Weighted clusters for a compass–Γ-type model on an eight-coordinated trigonal net, K = (1, 1), Γ = −0.3

Spins 1/2 with Pauli matrices σ = (X, Y, Z) sit on an infinite eight-coordinated trigonal net. Its 3D cell has three sites (A1 to A3), and A2(0,−1,1) is A2 shifted by (0,−1,1) cells. Each cell's twelve bonds form two symmetry classes:
class 1, K₁ = 1: x-bonds A1–A2, A1–A2(0,−1,1); y-bonds A1–A3(1,0,0), A1–A3(0,−1,0); z-bonds A2–A3, A2–A3(1,0,−1) (making a connected net)
class 2, K₂ = 1: x-bonds A1–A1(0,0,1), A2–A2(0,1,0); y-bonds A1–A1(1,0,0), A3–A3(0,1,0); z-bonds A2–A2(1,0,0), A3–A3(0,0,1) (making sheets)
H = Σ K σᵞᵢσᵞⱼ + Γ Σ (σᵅᵢσᵝⱼ + σᵝᵢσᵅⱼ) counts each bond once, with Γ = −0.3. Here γ is the bond's own axis, and α and β are the other two. Bound the ground-state energy per site, e.

Bounds are rounded outwards (lower ones down, upper ones up). Unless stated otherwise, gaps and percentages come from the printed numbers.

Let k₁, k₂ be the means of ⟨σᵞσᵞ⟩ over each class and g₁, g₂ those of ⟨σᵅσᵝ + σᵝσᵅ⟩ over each class. Then e = 2k₁ + 2k₂ − 0.6 g₁ − 0.6 g₂. A symmetry that permutes the bonds' axes permutes X, Y and Z with them, by a rotation that includes time reversal if the permutation is odd. One bond is diagonal in Bell states, with levels −1, −1, 1.6, 0.4. Term by term, e ≥ −4 × 1 = −4.0000.

Any state bounds e from above. These repeat a unit along the given cell vectors, perhaps with commuting or disjoint gates on top, so that interval arithmetic can evaluate them on the infinite lattice.
optimized unit | repeated by | e ≤
six unentangled spins | (1,1,0) (1,0,−1) (0,1,−1) | −2.2068
six spins with 24 commuting gates exp(−iθSᶻSᶻ), one a bond, in local axes | (1,1,0) (1,0,−1) (0,1,−1) | −2.2611
one 12-site cluster | (1,0,1) (1,0,−1) (0,2,0) | −2.2316
one 16-site and one 8-site cluster joined by six 4-site gates | (2,0,0) (0,2,0) (0,0,2) | −2.2481

For Anderson's cluster bound, spread one cell's total couplings, 6 for k₁, 6 for k₂, −1.8 for g₁ and −1.8 for g₂, over the matching terms in a cluster, to make an operator W. Averaged over its symmetry copies, ⟨W⟩ = 3e in the ground state, so e ≥ λ/3 for its lowest eigenvalue λ. The weights can be tuned, and other terms added with weights that cancel over equivalent places, since neither changes that average. These are four of 28 clusters tried with tuned weights, each the best trade-off of bound and simplicity in its size range, except III, picked as a weaker contrast:
I, a square with two of its 22 neighbours: A1, A2, A2(0,−1,0), A1(0,0,−1), A3(0,−1,0), A3(1,0,−1)
II, a square with four of its 22 neighbours: A1, A2, A3, A1(−1,0,0), A3(0,−1,0), A2(−1,0,0), A3(0,0,−1), A2(0,−1,0)
III, a square with four of its 23 neighbours: A1, A2, A2(1,0,0), A1(1,0,0), A2(0,−1,0), A1(1,0,−1), A1(0,0,−1), A2(1,−1,0)
IV, a square with six of its 22 neighbours: A1, A2, A2(0,−1,0), A1(0,0,−1), A3(0,−1,0), A3(1,0,−1), A3, A3(1,0,0), A3(0,−1,−1), A3(1,−1,−1)

The table has certified lower bounds on e, with the number of free weights in brackets. The gap is from a row's best bound to the best trial state's energy, relative to that energy's magnitude, 2.2611.
cluster | sites | bonds by class | equal weights | tuned weights | added pair terms | added four-site terms | gap | seconds
I | 6 | 6+2 | −3.0625 | −2.7801 (2) | −2.7273 (13) | none free | 21% | 0.3
II | 8 | 7+5 | −2.8577 | −2.6159 (20) | −2.4779 (215) | not run | 9.6% | 27
III | 8 | 4+8 | −3.1109 | −2.8320 (2) | −2.8294 (26) | not run | 25% | 0.3
IV | 10 | 10+6 | −2.6272 | −2.5405 (6) | −2.4835 (52) | not run | 9.8% | 12
On II, tuned weights close 41% of the gap from −2.8577 and added pair terms 23%. The 6 sites of I beat the 8 of III by 0.1021.

Number the sites of IV from 1 to 10. Each row's terms share its weight evenly.
for | terms | equal weight | mean in a ground state of that W | tuned weight
k₁ | 1–2, 3–4 | 1.2 | −0.812 | 1
k₁ | 1–5, 2–6, 3–5, 4–6 | 2.4 | −0.311 | 2.9
k₁ | 1–8, 2–7, 3–10, 4–9 | 2.4 | −0.309 | 2.1
k₂ | 1–4, 2–3 | 2 | −0.849 | 2
k₂ | 5–7, 5–9, 6–8, 6–10 | 4 | −0.669 | 4
g₁ | 1–2, 3–4 | −0.36 | −0.022 | −0.9
g₁ | 1–5, 2–6, 3–5, 4–6 | −0.72 | 0.519 | −0.5
g₁ | 1–8, 2–7, 3–10, 4–9 | −0.72 | 0.608 | −0.4
g₂ | 1–4, 2–3 | −0.6 | 0.035 | −0.7
g₂ | 5–7, 5–9, 6–8, 6–10 | −1.2 | 0.183 | −1.1
Equal weights let k₁ be −0.812 on 1–2 but −0.309 on the equivalent 1–8. Tuning gives these two terms the weights 0.50 and 0.53, and both means become −0.485 in a mixture of the tuned W's lowest states. With these rounded weights, interval Cholesky factorization proves W ≥ −7.6226, so e ≥ −2.5409. The table's −2.5405 comes from a separate certificate, with the weights tuned to seven decimals.

That optimum still tells apart operators that the lattice makes equivalent. Added terms equalize the sets (a), (b) and (c) in turn, each the best of up to four tried, using seven of the 46 further free weights.
set | added terms | mean just before its turn | weight
(a) | X₇Y₉, X₈Z₁₀, Z₇X₉, Y₈X₁₀ | −0.017 | 0.53
(a) | X₇Z₉, X₈Y₁₀, Y₇X₉, Z₈X₁₀ | −0.265 | −0.53
(b) | Y₁Z₂, Z₃Y₄ | 0.276 | −0.36
(b) | X₁Z₅, X₂Y₆, X₃Y₅, X₄Z₆ | 0.381 | −0.14
(b) | X₁Z₈, X₂Y₇, X₃Y₁₀, X₄Z₉ | 0.465 | 0.5
(c) | X₁Z₂, Y₁X₂, X₃Y₄, Z₃X₄ | 0.257 | 0.47
(c) | X₁Y₅, X₂Z₆, X₃Z₅, X₄Y₆ | 0.199 | −0.04
(c) | Y₁Z₅, Y₄Z₆, Z₃Y₅, Z₂Y₆ | 0.225 | −0.32
(c) | X₁Y₈, X₂Z₇, X₃Z₁₀, X₄Y₉ | 0.173 | −0.25
(c) | Y₁Z₈, Y₄Z₉, Z₂Y₇, Z₃Y₁₀ | 0.242 | 0.14
The ten earlier weights are now 0.76, 3.18, 2.06, 1.8, 4.2, −0.17, −1.24, −0.39, −0.47, −1.33. With this rounding, W ≥ −7.4872, so e ≥ −2.4958, a gain of 0.0451. With unrounded weights, the three steps bring 60%, 28% and 12% of the gain. The table's −2.4835 comes from a separate certificate, with all 52 free weights tuned to seven decimals.

The best lower bound is the table's entry for II with added pair terms, whose certificate isn't printed. So −2.4779 ≤ e ≤ −2.2611, which is 0.0543 to 0.2711 below the unentangled state's −2.2068.
uncertified mean | optimum of cluster II | best trial state | difference × coefficient in e
k₁ | −0.5257 | −0.4738 | 0.1038
k₂ | −0.6021 | −0.5203 | 0.1636
g₁ | 0.2615 | 0.3433 | −0.0491
g₂ | 0.1087 | 0.1116 | −0.0017
The last column adds up to 0.2166, which differs from cluster II's gap of 0.2168 owing to rounding.

Retuning cluster II, without added terms, at other values of Γ gives these bounds, beside its uncertified means:
Γ | e ≥ | k₁ | k₂ | g₁ | g₂
−0.9 | −3.3815 | −0.48 | −0.58 | 0.39 | 0.31
−0.7 | −3.1100 | −0.50 | −0.59 | 0.38 | 0.28
−0.5 | −2.8522 | −0.51 | −0.60 | 0.37 | 0.25
−0.1 | −2.4259 | −0.54 | −0.63 | 0.27 | 0.11
0.1 | −2.4232 | −0.54 | −0.63 | −0.26 | −0.10
0.5 | −2.8874 | −0.48 | −0.55 | −0.48 | −0.35
Used as a trial state at another Γ, the original ground state has energy e + (2g₁ + 2g₂)(Γ + 0.3), which can't be below that row's bound. Since e ≤ −2.2611, Γ = 0.1 gives 2g₁ + 2g₂ ≥ (−2.4232 + 2.2611)/0.4 ≥ −0.406 and Γ = −0.9 gives 2g₁ + 2g₂ ≤ (−3.3815 + 2.2611)/(−0.6) ≤ 1.868.